The spatial extent of NaBr from energy bounds alone

NaBr has a bond of 2.51 Å, with z pointing from Na to Br. Ĥ is the Coulomb Hamiltonian of 8 electrons (38 more are frozen) in 9 orbitals: 10σ² 11σ² 5π⁴ of Hartree–Fock (RHF) in cc-pVTZ, and the span of their 5 most occupied MP2 natural virtuals. Its rounded integrals define a finite-basis problem, not the continuum one. Energies are in mEh, with totals counted from E(RHF) = −2734.405 Eh. The Fock levels are 10σ −882 (91% on Br), 11σ −347 (95% on Br), 5π −329 (97% on Br), 6π 634, 12σ 651 and 2δ 714. Percentages are uncertified weights of orbitals on atoms and, below, of vectors in excitations i → a of the RHF determinant (only the largest are listed).

ψ is the lowest of 1380 ¹A₁ states (in C₂v), and A is the spatial extent, Σr² over the 8 active electrons, about the centre of nuclear charge (in a₀²). Operators are projected on these states. Enclose ⟨A⟩ in ψ from the concavity of the lowest energy of Ĥ + λA, using a sharp floor under the second level and these trial states, found anew at each λ in fixed orbitals: configuration interaction with at most a given number of unpaired electrons, the seniority. Bounds are rounded outwards. Widths are taken from the printed bounds; other table entries, intermediate steps and diagnostics use unrounded values.

As exceptions, the worked example's bounds on ⟨A⟩, its δ, each λ* and ratios quoted in the text come from the printed numbers. The Ritz bound U is rounded up, and Temple's L down.

Shell by shell, RHF gives 2×4.793 (10σ) + 2×7.184 (11σ) + 4×7.101 (5π) ≈ 52.36. A's spectrum lies between A₋ = 44.1 and A₊ = 62.6. With ψ as a trial state, the lowest ¹A₁ level of Ĥ + λ(A − 52.4) obeys E₀(λ) ≤ E₀(0) + λ(⟨A⟩ − 52.4). So ⟨A⟩ is enclosed by a Ritz bound U ≥ E₀(0) and Temple's L = E − σ²/(β − E) ≤ E₀(±λ), where E and σ are a trial state's mean energy and spread. β is the second level (at λ = 0, 96% 5π → 6π) rounded down, and is proved by an untimed Cholesky factorization after lifting the lowest state. λ is in mEh per a₀².

Seniority 2 (406 functions) has U = −40.4. At λ = 200, L = −278.86 − 227.54²/(202 + 278.86) ≈ −386.6, so ⟨A⟩ ≥ 52.4 + (−386.6 + 40.4)/200 ≈ 50.6. At λ = −200, L = −220.85 − 230.57²/(188 + 220.85) ≈ −350.9, so ⟨A⟩ ≤ 52.4 + (−40.4 + 350.9)/200 ≈ 54.0.
λ | E | σ | β | L | ⟨A⟩
−500 | −1635.1 | 570 | −1780 | none | –
−200 | −220.8 | 231 | 188 | −350.9 | ≤ 54.0
−100 | −87.7 | 256 | 496 | −200.2 | ≤ 54.0
−50 | −51.2 | 276 | 546 | −178.9 | ≤ 55.2
0 | −40.4 | 283 | 543 | −178.2 | –
50 | −58.8 | 273 | 517 | −188.4 | ≥ 49.4
100 | −106.6 | 250 | 464 | −216.0 | ≥ 50.6
200 | −278.9 | 228 | 202 | −386.6 | ≥ 50.6
500 | −1209.2 | 647 | −1214 | none | –

Summed over excited states, the uncertified curvature −E₀″(0) is χ = 2×1.97²/881 (50% 5π → 6π) + 2×0.507²/1043 (64% 10σ → 12σ) + … ≈ 0.00952. If the uncertainty δ = U − L(0) = 137.8 and χ stayed constant, ±λ would give a width of 2δ/λ + χλ, which is least, 3.2, at λ* = √(275.6/0.00952) ≈ 170. Of the actual 3.4, rounding aside, about 59% comes from curvature, 27% from the errors of L and the rest from the error of U. Upper bounds E cannot replace L: doing so at λ = ±2 would claim [52.3195, 52.3430], and miss the true 52.3124.

For each trial space, trying round λ in a range set by λ*, the excitation gap and A's spread, and with the width in units of 0.0455, the distance from RHF's 52.3579 to the uncertified true 52.3124:
trial | dimension | ms each | δ | λ* | best λ tried | lower | upper | width
RHF | 1 | <0.1 | 300 | 250 | ±100 | 47.6 | 56.9 | 200
seniority 0 | 126 | 2 | 150 | 180 | ±100 | 49.5 | 55.1 | 120
seniority 2 | 406 | 15 | 140 | 170 | ±200 | 50.6 | 54.0 | 75
seniority 4 | 1006 | 190 | 2.3 | 22 | ±20 | 52.08 | 52.53 | 9.9
seniority 6 | 1366 | 540 | 0.0050 | 1.0 | ±1 | 52.302 | 52.322 | 0.44

From seniority 2 to seniority 6, δ shrinks 28000-fold and the width 170-fold. The RHF value, 52.3579, is first excluded by seniority 6, and that proves that correlation in this space lowers ⟨A⟩ by 0.035 to 0.056 a₀². Of the uncertified shift, −0.0455, changes of occupation (chiefly 11σ −0.031, 5π −0.062, 6π +0.040, 12σ +0.019 and 2δ +0.036) supply −0.0328. The other −0.0127 is off-diagonal, A_pq times the density matrix, with its largest terms from 10σ–11σ (2×2.19×(−0.00319) ≈ −0.014) and 5π–6π (4×0.849×0.000706 ≈ 0.0024).

Varying Na–Br, with new orbitals, seniority 6 gives:
Na–Br | RHF value | β − U | δ | λ | lower | upper
2.20 Å | 49.71 | 636 | 0.0053 | ±1 | 49.653 | 49.677
2.51 Å | 52.358 | 631 | 0.0050 | ±1 | 52.302 | 52.322
2.90 Å | 56.207 | 613 | 0.0072 | ±1 | 56.142 | 56.167
3.40 Å | 61.813 | 575 | 0.013 | ±1 | 61.738 | 61.785
4.00 Å | 69.45 | 564 | 0.019 | ±1 | 69.361 | 69.445

So ⟨A⟩ rises at each step from 2.20 Å to 4.00 Å.